Two-mode Rabi model with a cross-Kerr term: lowest level of a sector

A doublet (σz = ±1, σ₊ = σ₋† = |↑⟩⟨↓|) couples to untruncated oscillators a and b. In units of a's quantum,
H = a†a + b†b + 2.5σz + 0.05a†a b†b + 0.1(ab + a†b†)(σ₊ + σ₋).
Enclose the lowest energy E among the states that H connects to |1,0,↓⟩ (one quantum in a, none in b).

Bounds are rounded outwards (lower ones down, upper ones up). Gaps, misses and percentage errors come from the printed numbers.

abσ₊ annihilates |1,0,↓⟩, and a†b†σ₊ and a†b†σ₋ alternately generate |1,0,↓⟩, |2,1,↑⟩, |3,2,↓⟩, |4,3,↑⟩, |5,4,↓⟩, …. In this chain d(n) = ⟨n|H|n⟩ and β(n) = ⟨n−1|H|n⟩², counting sites from 0.
|2j+1,2j,↓⟩: d(2j) = (2j+1) + 2j − 2.5 + 0.05(2j+1)(2j) = 0.2j² + 4.1j − 1.5, β(2j) = 0.01(2j+1)(2j).
|2j+2,2j+1,↑⟩: d(2j+1) = (2j+2) + (2j+1) + 2.5 + 0.05(2j+2)(2j+1) = 0.2j² + 4.3j + 5.6, β(2j+1) = 0.01(2j+2)(2j+1).
Thus d = −1.5, 5.6, 2.8, 10.1, 7.5, 15, 12.6, 20.3, … and β = 0, 0.02, 0.06, 0.12, 0.2, 0.3, 0.42, 0.56, ….

For any weight q > 0, a link can lower the energy by at most qψ(n)² + (β/q)ψ(n−1)², by a completed square. So H ≥ diag R, with R(n) = d(n) − q(n) − β(n+1)/q(n+1) and q(0) = 0. The weights q(2j) = 2j+1 and q(2j+1) = 2.5(2j+2) give, for n ≥ 1,
R(2j) = 0.2j² + 4.1j − 1.5 − (2j+1) − 0.004(2j+1) = 0.2j² + 2.092j − 2.504,
R(2j+1) = 0.2j² + 4.3j + 5.6 − 2.5(2j+2) − 0.01(2j+2) = 0.2j² − 0.72j + 0.58.
So R = −1.504, 0.58, −0.212, 0.06, 2.48, … and E ≥ R(0) = −1.504.

Now keep sites 0 to 3 exact. For the tail, q(2j) = 1.25(2j+1) and q(2j+1) = 2.5(2j+2) give, for n ≥ 1,
R(2j) = 0.2j² + 4.1j − 1.5 − 1.25(2j+1) − 0.004(2j+1) = 0.2j² + 1.592j − 2.754,
R(2j+1) = 0.2j² + 4.3j + 5.6 − 2.5(2j+2) − 0.008(2j+2) = 0.2j² − 0.716j + 0.584.
Beyond site 3, R(n) ≥ R(5) = −0.048 ≥ x = −1.503, so there the pivots of H − x, eliminated inwards by p(n) = d(n) − x − β(n+1)/p(n+1), are at least q(n). From q(4) = 6.25, rounding down:
p(3): 11.603 − 0.2/6.25 → 11.571
p(2): 4.303 − 0.12/11.571 → 4.2926
p(1): 7.103 − 0.06/4.2926 → 7.089
p(0): 0.003 − 0.02/7.089 → 0.0001
All are positive, so E ≥ −1.503. The state ψ = (50, −1) has Σψ² = 2501 and Σdψ² = −3750 + 5.6 = −3744.4, and the links subtract 2(50√0.02) ≥ 14.14, so ⟨H⟩ ≤ (−3744.4 − 14.14)/2501 ≤ −1.5028.

The coupling lowers the level by S = d(0) − E ≈ 0.00282. Each row is a separate certificate, whose pivots keep more digits than the worked ones.
last site kept | lower (pivots) | upper (chain cut there) | gap/S | time
1 | −1.5028222 | −1.5028157 | 0.0023 | 5 ms
2 | −1.502821337 | −1.502821321 | 5.7e-6 | 4 ms
3 | −1.5028213348 | −1.5028213347 | 3.5e-8 | 4 ms

The bound −1.504 misses by 42% of S, of which 70% is ⟨R⟩ − R(0) and 30% the dropped squares. Uncertified, ⟨a†a⟩ ≈ 1.00, ⟨b†b⟩ ≈ 4.00e-4 and ⟨σz⟩ ≈ −0.999.

Second-order perturbation theory about site 0 gives −1.5 − 0.02/7.1 ≈ −1.5028169014, which is too high by 0.16% of S. Fourth order adds (0.02/7.1²)(0.02/7.1 − 0.06/4.3) ≈ −0.0000044184, and the sum, −1.5028213198, is too high by 5.3e-4% of S. Without the odd links (rotating-wave approximation) the lowest level is the unpaired |1,0,↓⟩, at −1.5, which is too high by 100% of S.

With the couplings scaled by λ, new round weights, and the miss and S taken from each row's upper bound:
λ | bound from the least R | E | its miss/S
0.25 | −1.5002500 | [−1.5001761, −1.5001760] | 42%
0.5 | −1.501000 | [−1.500705, −1.500704] | 42%
1.5 | −1.50900 | [−1.50637, −1.50636] | 42%
2 | −1.51600 | [−1.51134, −1.51133] | 41%
3 | −1.5360 | [−1.5258, −1.5257] | 40%